Two-electron density-matrix bounds for doublet HfF, (11e, 10o)

The bond length is set to 1.87 Å. H is the Coulomb Hamiltonian of 11 electrons in the 10 natural orbitals of a ²A₁ CASSCF/def2-SVP (core potential on Hf) solution, with 5 inner orbitals (3 a₁, 1 b₁, 1 b₂) kept full. This finite model is defined by its integrals in double precision, and its lower bounds say nothing about the continuum.

Orbitals (C2v labels; main atomic weights; outer means beyond the valence shells):
1 (a₁): F 2sσ
2 (a₁): σ on F; F 2p 84%
3 (b₁), 4 (b₂): F 2pπ
5 (a₁): σ on Hf; Hf 6s 83%, Hf 5d 11%
6 (a₁), 7 (a₂): Hf 5dδ
8 (b₁), 9 (b₂): partly outer F pπ
10 (a₁): partly outer F pσ

The determinant Φ with occupations |2222210000⟩ and unpaired spins up lies at −146.8165 hartree. E is H's lowest doublet eigenvalue, in millihartree (mEh) from there, and −E will be called the correlation energy. How closely does each positivity condition bound E, and what does it forbid?

Energy bounds are rounded outwards (lower ones down, upper ones up). The gaps and percentages that follow come from the printed numbers, and are rounded down where marked ≥.

⟨H⟩ is linear in the one- and two-electron density matrices (the moments), so its minimum under conditions that every state obeys is a lower bound, here certified in interval arithmetic. The minimizing moments are called the optimum. With annihilators a, occupations n = a†a and their total N, ⟨B†B⟩ ≥ 0 for any linear combination B of monomials aa (D), a†a† (Q) or a†a (G). For aaa (T1) or a†aa (T2), the three-electron terms cancel in ⟨B†B + BB†⟩ ≥ 0. T2′ is ⟨B†B + CC†⟩ ≥ 0, where C is of type a†aa and B adds single annihilators to it. The moments are averaged over the doublet (Ψ's below, too), and obey the sum rules ⟨S²⟩ = 3/4 and ⟨X(N − 11)⟩ = 0 for X = 1 or a†a. So the 11 electrons form 35/2 singlet and 75/2 triplet pairs, and the 9 holes 12 and 24. The 755 distinct moments fill blocks of these sizes.
operators | A₁ | A₂ | B₁ | B₂
D, Q, spin 0 | 22 | 9 | 12 | 12
D, Q, spin 1 | 12 | 9 | 12 | 12
G, spin 0 | 34 | 18 | 24 | 24
G, spin 1 | 34 | 18 | 24 | 24
T1, spin 1/2 | 93 | 73 | 82 | 82
T1, spin 3/2 | 24 | 32 | 32 | 32
T2, spin 1/2 | 284 | 220 | 248 | 248
T2, spin 3/2 | 117 | 105 | 114 | 114

H couples Φ by V = 27 mEh to a function with occupations |2222012000⟩ that lies Δ = 216 above it, so those two alone reach about Δ/2 − √(V² + Δ²/4) = −3.3. Full CI (6,996 ²A₁ functions) gives a state Ψ with the leading weights |2222210000⟩ 0.952, |2222012000⟩ 0.017, |2211210110⟩ 0.0062, |2112210101⟩ 0.0056, |2121210011⟩ 0.0056, |2202210200⟩ 0.0036 and occupations 1.999, 1.980, 1.979, 1.979, 1.963, 1.000, 0.036, 0.021, 0.021, 0.020. Ψ proves E ≤ −106.897 and is numerically exact, so a lower bound's gap to that is its own slack. Among cheaper upper bounds, CISD (174 functions) gives −101.4, CISDT (997 functions) gives −102.2 and CISDTQ (2,968 functions) gives −106.715, with excitations counted by orbital occupations.

In the ladder, Pauli caps each spin orbital at one electron. An eigenvalue is the least value of a condition's mean square over B with coefficients of norm 1, and the last column has those below −10⁻⁵ of the next two conditions, at each optimum.
conditions | E ≥ | gap | gap over −E | seconds | eigenvalues
D | −10725 | 10618.103 | 9933% | 0.2 | Q −3.9, G −17
D+Pauli | −8756 | 8649.103 | 8091% | 0.2 | Q −1.0, G −8.8
DQ | −1371 | 1264.103 | 1183% | 0.3 | G −3.3, T1 −0.50
DG | −126.51 | 19.613 | 18% | 0.4 | Q −0.11, T1 −0.11
DQG | −114.01 | 7.113 | 6.7% | 0.5 | T1 −0.016, T2 −0.019
DQG+T1 | −110.00 | 3.103 | 2.9% | 1.1 | T2 −0.0020, T2′ −0.0027
DQG+T2 | −107.824 | 0.927 | 0.87% | 8.2 | T1 −0.00029, T2′ −0.00043
DQG+T1+T2 | −107.814 | 0.917 | 0.86% | 8.9 | T2′ −0.00041
DQG+T1+T2′ | −107.170 | 0.273 | 0.26% | 9.5 | –

D alone lets orbital 1 [F 2sσ] hold 5.96 electrons, and Pauli closes 19% of the D gap.

The D+Pauli optimum violates Q, for example on orbital 6 [Hf 5dδ]. For B = a†₆↑a†₆↓, B†B = (1−n₆↑)(1−n₆↓) = 1 − n₆↑ − n₆↓ + n₆↑n₆↓ has the rounded mean 0.000 in Ψ, but −1.000 in that optimum. In all, Q closes 85% of the D+Pauli gap. Imposing this inequality alone gives E ≥ −8714, or 0.6% of the gain from Q.

The DQ optimum violates G, for example on orbitals 2 [σ on F] and 5 [σ on Hf]. For B = a†₂↑a₅↑, B†B = (1−n₂↑)n₅↑ = n₅↑ − n₂↑n₅↑ has the mean 0.010 in Ψ, but −0.897 in that optimum. In all, G closes 99.4% of the DQ gap. Imposing this inequality alone gains next to nothing. All of G on these 2 orbitals gives E ≥ −1366, or 0.4% of the gain from G.

The DG optimum violates Q, for example on orbitals 5 [σ on Hf] and 6 [Hf 5dδ]. Take B₁ = a†₅↑a†₅↓ and B₂ = a†₆↑a†₆↓.
rounded mean of | Ψ | DG
B₁†B₁ = (1−n₅↑)(1−n₅↓) = 1 − n₅↑ − n₅↓ + n₅↑n₅↓ | 0.018 | 0.035
B₂†B₂ = (1−n₆↑)(1−n₆↓) = 1 − n₆↑ − n₆↓ + n₆↑n₆↓ | 0.000 | −0.004
B₁†B₂ = a₅↓a₅↑a†₆↑a†₆↓ = a†₆↑a†₆↓a₅↓a₅↑ | 0.000 | −0.084
The last column's −0.004 for B₂ is already impossible, and the cross term makes it worse. For B = B₁ + B₂, ⟨B†B⟩ = 0.035 − 0.004 − 2×0.084 = −0.137, against 0.018 in Ψ. In all, Q closes 64% of the DG gap. Imposing this 2×2 block alone gives E ≥ −125.10, or 11% of the gain from Q. All of Q on these 2 orbitals gives E ≥ −125.10, or 11% of that gain.

The DQG optimum violates T1, for example on orbitals 6, 7 [Hf 5dδ]. For B = a₇↑a₆↓a₆↑ (braces are anticommutators), {B†, B} = n₆↑n₆↓n₇↑ + (1−n₆↑)(1−n₆↓)(1−n₇↑) = 1 − n₆↑ − n₆↓ − n₇↑ + n₆↑n₆↓ + n₆↑n₇↑ + n₆↓n₇↑ has the rounded mean 0.000 in Ψ, but −0.005 in that optimum. In all, T1 closes 56% of the DQG gap. Imposing this inequality alone gives E ≥ −113.87, or 3.5% of the gain from T1. All of T1 on these 2 orbitals gives E ≥ −113.87, or 3.5% of that gain.

The DQG optimum violates T2, for example on orbitals 5 [σ on Hf] and 6, 7 [Hf 5dδ]. Take B₁ = a†₆↑a₇↑a₅↑ and B₂ = a†₆↓a₇↓a₅↑.
rounded mean of | Ψ | DQG
{B₁†, B₁} = n₅↑(1−n₆↑)n₇↑ + (1−n₅↑)n₆↑(1−n₇↑) = n₆↑ − n₅↑n₆↑ + n₅↑n₇↑ − n₆↑n₇↑ | 0.000 | −0.002
{B₂†, B₂} = n₅↑(1−n₆↓)n₇↓ + (1−n₅↑)n₆↓(1−n₇↓) | 0.000 | −0.003
{B₁†, B₂} = −[n₅↑ + (1−n₅↑)]a†₆↓a†₇↑a₇↓a₆↑ = −a†₆↓a†₇↑a₇↓a₆↑ | 0.000 | −0.007
The last column's −0.003 for B₂ is already impossible, and the cross term makes it worse. For B = B₁ + B₂, ⟨B†B + BB†⟩ = −0.002 − 0.003 − 2×0.007 = −0.019, against 0.000 in Ψ. In all, T2 closes 87% of the DQG gap. Imposing this 2×2 block alone gives E ≥ −113.89, or 1.9% of the gain from T2. All of T2 on these 3 orbitals gives E ≥ −113.78, or 3.7% of that gain.

The DQG+T1 optimum violates T2, for example on orbitals 2 [σ on F] and 6 [Hf 5dδ]. For B = a†₂↓a₆↓a₆↑, {B†, B} = (1−n₂↓)n₆↑n₆↓ + n₂↓(1−n₆↑)(1−n₆↓) = n₂↓ − n₂↓n₆↑ − n₂↓n₆↓ + n₆↑n₆↓ has the rounded mean 0.0000 in Ψ, but −0.0003 in that optimum. In all, T2 closes 70% of the DQG+T1 gap. Imposing this inequality alone gains next to nothing. All of T2 on these 2 orbitals gains next to nothing.

T2′ closes 70% of the DQG+T1+T2 gap. Its eigenvalue −0.00041 at that optimum belongs to B = 0.92 a₁₀↑ − 0.15 n₅↓a₁₀↑ − 0.11 a†₅↓a₁₀↓a₅↑ − 0.11 n₇↑a₁₀↑ + 0.10 a₅↑ + …

The optima's moments, here and above, are uncertified. In this selection, n with no arrow counts both spins, and S is an orbital's spin.
rounded mean of | Ψ | DQG+T1+T2′ | DQG+T1 | DQG | DQ
n₁ | 1.999 | 1.999 | 1.999 | 1.999 | 1.980
n₂ | 1.980 | 1.980 | 1.979 | 1.977 | 1.063
n₃, n₄ | 1.979 | 1.979 | 1.978 | 1.976 | 1.049
n₅ | 1.963 | 1.963 | 1.960 | 1.948 | 1.006
n₆ | 1.000 | 1.000 | 0.999 | 1.003 | 1.000
n₇ | 0.036 | 0.036 | 0.042 | 0.055 | 1.000
n₈, n₉ | 0.021 | 0.021 | 0.022 | 0.023 | 0.951
n₁₀ | 0.020 | 0.021 | 0.021 | 0.021 | 0.952
a†₇↑a†₇↓a₅↓a₅↑ | −0.131 | −0.132 | −0.132 | −0.156 | 0.000
a†₈↑a†₈↓a₃↓a₃↑ | −0.061 | −0.062 | −0.063 | −0.064 | −0.015
a†₁₀↑a†₁₀↓a₂↓a₂↑ | −0.058 | −0.058 | −0.059 | −0.057 | −0.014
S₃·S₈ | −0.009 | −0.009 | −0.009 | −0.009 | 0.000
S₂·S₁₀ | −0.008 | −0.008 | −0.008 | −0.009 | −0.001

So −107.170 ≤ E ≤ −106.897. CISD provably holds at least 101.4/114.01 ≥ 88.9% of the correlation energy by DQG, and 101.4/107.170 ≥ 94.6% by DQG+T1+T2′.